Weighted cluster bounds for the Hubbard model on the dimerized zigzag ladder at n = 1

Spin-½ electrons move on an infinite one-dimensional lattice with sites A and B in each cell. Each cell's bonds, with the far end's cell offset in brackets, are of three types:
  α (strong): A–B, with t = 1
  β (weak): B–A(1), with t = 0.5
  γ (second neighbours): A–A(1), B–B(1), with t = −0.2
Each site has four bonds.

  H = −Σ_bonds t T_ij + Σ_sites U d_i,

with T_ij = Σ_σ (c†_iσ c_jσ + h.c.), n_i = n_i↑ + n_i↓ and d_i = n_i↑ n_i↓. Here U = 5. There is n = 1 electron per site, and e is the ground-state energy per site. How well do clusters of 2 to 8 sites, and stars, bound e from below?

Bounds are rounded outwards (lower ones down, upper ones up), and levels are rounded down unless marked “about”. Unless stated otherwise, gaps and percentages come from the printed numbers.

Single bonds. Sharing each site's terms equally among its bonds writes H − μ Σ n_i, with μ = 1, as a sum of two-site operators h.
  α, 1 per cell: h = −T_12 + 1.25(d_1 + d_2) − 0.25(n_1 + n_2). With N = 0 to 4 electrons the lowest levels are 0, −1.25, 0.125 − 0.125√281 ≥ −1.9704, −0.5 and 1.5.
  β, 1 per cell: h = −0.5 T_12 + 1.25(d_1 + d_2) − 0.25(n_1 + n_2). The levels are 0, −0.75, 0.125 − 0.125√89 ≥ −1.0543, 0 and 1.5.
  γ, 2 per cell: h = 0.2 T_12 + 1.25(d_1 + d_2) − 0.25(n_1 + n_2). The levels are 0, −0.45, 0.125 − 0.025√881 ≥ −0.6171, 0.3 and 1.5.
A cell has ⟨Σ n_i⟩ = 2, so e ≥ [−1.9704 − 1.0543 + 2 × (−0.6171) + 1 × 2]/2 ≥ −1.1295.

Stars. Give each site its own terms, with μ = 2.5, and half of each of its bonds. Its neighbours then enter through a single orbital 2, with hopping ½√(Σt²).
  Σt² = 1² + 0.5² + 2 × 0.2², so h = −√0.3325 T_12 + 5 d_1 − 2.5 n_1, with lowest levels 0, −1.25 − 0.05√758 ≥ −2.6266, −1.25 − 0.05√1157 ≥ −2.9508, −1.25 − 0.05√758 ≥ −2.6266 and 0 for N = 0 to 4.
So e ≥ [2 × (−2.9508) + 2.5 × 2]/2 = −0.4508.

Upper bounds come from trial states. Uncorrelated sites, filled at random so as to minimize just the on-site terms, have energy 0. A Hartree–Fock state (local spins up to 0.45, hardly any net spin) gives e ≤ −0.246004. Matrix-product states of bond dimension 16 and 40 give e ≤ −0.380763 and −0.380772. A gap is the distance from a lower bound to −0.380772, relative to the energy 0.380772 gained over the uncorrelated sites.

Anderson's clusters. Averaging a ground state over the lattice's symmetries keeps its energy and gives equivalent terms equal means. All sites are equivalent. So if a cluster operator h has the same total coefficient, for each type of term, as one cell of H − μ Σ n_i, then 2e − 2μ = ⟨h⟩, which is at least the lowest level λ of h over all sectors of particle number and Sᶻ. Each bound has its own best μ, and a cluster's means refer to a mixture of the lowest states of h with the right density. The table gives the lower bound on e when each total is shared equally, and when the shares are optimized. Sites are named by position, so B1 is site B of cell 1.
row | sites | shape | bonds | largest sector | equal weights | optimized | gap | seconds
(a) | A0 B0 A1 | triangle | 1α 1β 1γ | 9 | −0.527239 | −0.410333 | 7.8% | <0.1
(b) | A0 B0 A1 B1 | two triangles | 2α 1β 2γ | 36 | −0.416915 | −0.398923 | 4.8% | <0.1
(c) | A0 B0 A1 B1 A2 | three triangles | 2α 2β 3γ | 100 | −0.454234 | −0.383671 | 0.76% | 0.3
(d) | A0 B0 A1 B1 A2 B2 | four triangles | 3α 2β 4γ | 400 | −0.397637 | −0.382553 | 0.47% | 0.5
(e) | A0 B0 A1 B1 A2 B2 A3 | five triangles | 3α 3β 5γ | 1225 | −0.430420 | −0.381371 | 0.16% | 3
(f) | A0 B0 A1 B1 A2 B2 A3 B3 | six triangles | 4α 3β 6γ | 4900 | −0.391792 | −0.381099 | 0.086% | 13
With equal weights (c) and (e) each lose to some smaller cluster. Optimized, (c) with 5 sites beats every equal-weight row.

Number the sites as listed, from 1. Row (a) has bonds α 12, β 23, γ 13. Its optimized weights, at μ = 1.14, round to
  h = −T_12 − 0.5 T_23 + 0.4 T_13 + 3.42 d_1 + 6.57 d_2 + 0.01 d_3 − 0.38 n_1 − 1.96 n_2 + 0.06 n_3.
With 0, 1, 2, … electrons the lowest levels are about 0.00, −2.48, −3.101, −3.102, −3.102, 0.27, 5.44. The proved minimum gives e ≥ [−3.102459 + 1.14 × 2]/2 ≥ −0.411230. A separate certificate, not shown, has less rounded coefficients, and its own minimum over all particle numbers gives −0.410333.

Row (c) has bonds α 12 34, β 23 45, γ 13 24 35. Its optimized weights, at μ = 1.436, round to
  h = −0.104 T_12 − 0.896 T_34 − 0.281 T_23 − 0.219 T_45 + 0.057 T_13 + 0.191 T_24 + 0.152 T_35 + 0.121 d_1 + 0.938 d_2 + 4.719 d_3 + 4.224 d_4 − 0.002 d_5 − 0.024 n_1 − 0.414 n_2 − 1.349 n_3 − 1.099 n_4 + 0.014 n_5.
The levels are about 0.00, −2.13, −3.12, −3.57, −3.640, −3.639, −3.639, −3.49, −2.98, 0.06, 4.26. The proved minimum gives e ≥ [−3.639823 + 1.436 × 2]/2 ≥ −0.383912. A separate certificate with less rounded coefficients gives −0.383671.

Row (d) has bonds α 12 34 56, β 23 45, γ 13 24 35 46. Its optimized weights, at μ = 1.87, round to
  h = −0.12(T_12 + T_56)/2 − 0.88 T_34 − 0.5(T_23 + T_45)/2 + 0.12(T_13 + T_46)/2 + 0.28(T_24 + T_35)/2 − 0.02(d_1 + d_6)/2 + 1.27(d_2 + d_5)/2 + 8.75(d_3 + d_4)/2 + 0.02(n_1 + n_6)/2 − 0.59(n_2 + n_5)/2 − 3.17(n_3 + n_4)/2.
The levels are about 0.00, −2.47, −3.83, −4.17, −4.472, −4.488, −4.505, −4.482, −4.45, −4.15, −3.80, −1.20, 2.52. The proved minimum gives e ≥ [−4.505165 + 1.87 × 2]/2 ≥ −0.382583. A separate certificate with less rounded coefficients gives −0.382553.

Row (e) has bonds α 12 34 56, β 23 45 67, γ 13 24 35 46 57. In its certificate, at μ = 1.605, h is the sum over rows of the coefficient times the average of the operators.
operators | equal share | mean at equal shares (uncertified) | optimized coefficient, rounded
T_ij on α bonds, total −1:
  T_12 | 1/3 | 1.35 | −0.012
  T_34 | 1/3 | 1.34 | −0.581
  T_56 | 1/3 | 1.33 | −0.407
T_ij on β bonds, total −0.5:
  T_23 | 1/3 | 0.25 | −0.145
  T_45 | 1/3 | 0.25 | −0.262
  T_67 | 1/3 | 0.30 | −0.093
T_ij on γ bonds, total 0.4:
  T_13 | 1/5 | −0.04 | 0.035
  T_24 | 1/5 | −0.04 | 0.094
  T_35 | 1/5 | −0.04 | 0.109
  T_46 | 1/5 | −0.04 | 0.101
  T_57 | 1/5 | −0.08 | 0.061
d_i, total 10:
  d_1 | 1/7 | 0.07 | 0.005
  d_2 | 1/7 | 0.07 | 0.112
  d_3 | 1/7 | 0.07 | 2.766
  d_4 | 1/7 | 0.07 | 3.05
  d_5 | 1/7 | 0.08 | 2.286
  d_6 | 1/7 | 0.08 | 1.782
  d_7 | 1/7 | 0.005 | −0.001
n_i, total −3.21:
  n_1 | 1/7 | 1.00 | 0
  n_2 | 1/7 | 1.00 | −0.043
  n_3 | 1/7 | 1.00 | −0.914
  n_4 | 1/7 | 1.00 | −1.046
  n_5 | 1/7 | 1.00 | −0.727
  n_6 | 1/7 | 1.01 | −0.485
  n_7 | 1/7 | 0.99 | 0.005
The levels are about 0.00, −1.58, −2.65, −3.46, −3.91, −3.968, −3.973, −3.973, −3.973, −3.962, −3.90, −2.68, −1.13, 0.96, 3.58. The proved minimum gives e ≥ [−3.972927 + 1.605 × 2]/2 ≥ −0.381464. A separate certificate with less rounded coefficients gives −0.381371. Equal weights let ⟨d_6⟩ exceed ⟨d_7⟩ by 0.07, and the optimum brings both to about 0.06.

Reweighting (e) gains 0.049049, or 99% of its gap at equal weights. By the unrounded bounds of separate runs, reweighting only d_i gives 48% of that gain, only n_i gives 2% and only T_ij gives 1%. Reweighting all but d_i gives 3%, all but n_i gives 79% and all but T_ij gives 81%.

Result: −0.381099 ≤ e ≤ −0.380772, a gap of 0.086%. The lower bound comes from row (f), by a separate certificate that is not shown. The best mean-field energy found, −0.246004, is too high by 0.134768 to 0.135095.